The equation of state of the extended Hubbard model on a chain with triangles, pentagons and four sites per cell

Spin-½ electrons move on an infinite one-dimensional lattice with sites A, B, C and D in each cell. Each cell's bonds, with the far end's cell offset in brackets, are of four types:
  α: A–C, B–C
  β: C–D, C–D(1)
  γ: B–A(1)
  δ: D–D(1)
Coordination numbers are 2 for A and B, and 4 for C and D.

  H = Σ_bonds [−t T_ij + V n_i n_j] + Σ_sites U d_i,

with T_ij = Σ_σ (c†_iσ c_jσ + h.c.), n_i = n_i↑ + n_i↓ and d_i = n_i↑ n_i↓. Here t = 1, V = 1 and U = 10. Let e(n) be the ground-state energy per site at n electrons per site. What do bounds on it prove about the chemical potential, the charge gap at n = 1 and phase separation?

Bounds are rounded outwards (lower ones down, upper ones up), and the lines' intercepts down. Percentages come from the printed numbers.

Lower bounds come from Anderson's argument. In a symmetry-averaged state equivalent terms have equal means, so one cell of H − μ Σ n_i has the same mean as any cluster operator h with the same total coefficient for each type of term. That mean is at least the lowest level of h over all particle numbers, or the sum of these if several clusters share h. The equivalent sites are A ~ B. The coefficients are optimized on the sites A0 C0 D0 D1 (I) and B0 C0 A1 D1 (II), and then on B0 C0 D0 A1 C1 D1 D2, there with T_ij and S_i·S_j allowed on further pairs (S_i the spin at i), in 0.9 s a point. Sites are named by position, so B1 is site B of cell 1. Upper bounds are from matrix-product states of bond dimension up to 56. The gap between the two is given relative to the energy that the upper bound gains over uncorrelated sites, filled at random so as to minimize just the on-site terms.

At n = 1, with sites numbered from 1 as listed, the coefficients on four sites, at μ = 7.32, round to
  h on I = −0.39 T_12 − 1.97(T_23 + T_24)/2 − T_34 + 2.72 d_1 + 7.35 d_2 + 9.97(d_3 + d_4)/2 + 2.16 n_1 n_2 + 1.19(n_2 n_3 + n_2 n_4)/2 + n_3 n_4 − 2.47 n_1 − 5.51 n_2 − 6.53(n_3 + n_4)/2.
  h on II = −1.61 T_12 − 0.03 T_24 − T_13 + 16.71 d_1 + 0.57 d_3 + 2.65 d_2 + 0.03 d_4 − 0.16 n_1 n_2 + 0.81 n_2 n_4 + n_1 n_3 − 10.71 n_1 − 1.46 n_3 − 1.81 n_2 − 0.79 n_4.
With 0, 1, 2, … electrons the lowest levels are about 0.00, −6.44, −10.63, −11.521, −11.524, −9.26, −5.83, −0.54, 8.42 on I; 0.00, −11.09, −13.87, −14.380, −14.376, −14.374, −14.13, −11.22, −2.98 on II. The proved minima give e ≥ [−11.5241 − 14.3797 + 7.32 × 4]/4 ≥ 0.844.

The table's other lower bounds, including all those on 7 sites, come from separate certificates that are not shown. Unless stated otherwise, what follows uses the better lower bound in each row. Each certificate holds at every density, as a line of slope μ below e(n).
n | lower bound, 4 sites | lower bound, 7 sites | upper bound | uncorrelated sites | gap | the better bound's line
1/4 | −0.768 | −0.694 | −0.593 | 0.094 | 15% | −0.196 − 1.993n
1/2 | −1.000 | −0.733 | −0.622 | 0.375 | 11% | −1.173 + 0.879n
3/4 | −0.520 | −0.219 | −0.118 | 0.844 | 10% | −2.748 + 3.371n
1 | 0.844 | 1.009 | 1.134 | 1.500 | 34% | −6.284 + 7.293n
5/4 | 3.596 | 3.776 | 3.908 | 4.844 | 14% | −11.924 + 12.56n
3/2 | 7.025 | 7.150 | 7.265 | 8.375 | 10% | −14.123 + 14.182n
7/4 | 11.152 | 11.186 | 11.205 | 12.094 | 2.1% | −20.717 + 18.23n
Exactly, e(0) = 0 and e(2) = 16.

Since e is convex, its slopes on either side of n lie between those of any chords to a lower and a higher density. The best chords give:
  n = 1/4: μ ≥ (−0.694 − 0)/0.25 ≥ −2.78 and μ ≤ (−0.622 + 0.694)/0.25 ≤ 0.29
  n = 1/2: μ ≥ (−0.733 + 0.593)/0.25 ≥ −0.56 and μ ≤ (−0.118 + 0.733)/0.25 ≤ 2.46
  n = 3/4: μ ≥ (−0.219 + 0.622)/0.25 ≥ 1.61 and μ ≤ (1.134 + 0.219)/0.25 ≤ 5.42
  n = 1: μ ≥ (1.009 + 0.118)/0.25 ≥ 4.50 and μ ≤ (3.908 − 1.009)/0.25 ≤ 11.60
  n = 5/4: μ ≥ (3.776 − 1.134)/0.25 ≥ 10.56 and μ ≤ (7.265 − 3.776)/0.25 ≤ 13.96
  n = 3/2: μ ≥ (7.150 − 3.908)/0.25 ≥ 12.96 and μ ≤ (11.205 − 7.150)/0.25 ≤ 16.22
  n = 7/4: μ ≥ (11.186 − 7.265)/0.25 ≥ 15.68 and μ ≤ (16 − 11.186)/0.25 ≤ 19.26
The charge gap at n = 1, the jump of the slope, is at most 11.60 − 4.50 = 7.1. Chords cannot show that it is positive.

If two densities coexist, e is linear between them. That rules out these pairs, and any that enclose them:
  0 and 1/2: mixed with weights 1/2 and 1/2, they have energy at least −0.367, but e(1/4) ≤ −0.593;
  1/4 and 3/4: mixed with weights 1/2 and 1/2, they have energy at least −0.457, but e(1/2) ≤ −0.622;
  1/2 and 1: mixed with weights 1/2 and 1/2, they have energy at least 0.138, but e(3/4) ≤ −0.118;
  3/4 and 5/4: mixed with weights 1/2 and 1/2, they have energy at least 1.778, but e(1) ≤ 1.134;
  1 and 3/2: mixed with weights 1/2 and 1/2, they have energy at least 4.079, but e(5/4) ≤ 3.908;
  5/4 and 7/4: mixed with weights 1/2 and 1/2, they have energy at least 7.481, but e(3/2) ≤ 7.265;
  3/2 and 2: mixed with weights 1/2 and 1/2, they have energy at least 11.575, but e(7/4) ≤ 11.205.

At a given μ the density minimizes e − μn. A line a + sn and a trial value Φ of e − μn then require a + (s − μ)n ≤ Φ.
  At μ = 2 the state with n = 1/2 reaches −1.622, so n ≥ (−1.622 + 1.173)/(0.879 − 2) ≥ 0.40 and n ≤ (−1.622 + 2.748)/(3.371 − 2) ≤ 0.83.
  At μ = 6 the state with n = 1 reaches −4.866, so n ≥ (−4.866 + 2.748)/(3.371 − 6) ≥ 0.80 and n ≤ (−4.866 + 11.924)/(12.56 − 6) ≤ 1.08.
  At μ = 10 the state with n = 1 reaches −8.866, so n ≥ (−8.866 + 6.284)/(7.293 − 10) ≥ 0.95 and n ≤ (−8.866 + 11.924)/(12.56 − 10) ≤ 1.20.
  At μ = 14 the state with n = 3/2 reaches −13.735, so n ≥ (−13.735 + 11.924)/(12.56 − 14) ≥ 1.25 and n ≤ (−13.735 + 20.717)/(18.23 − 14) ≤ 1.66.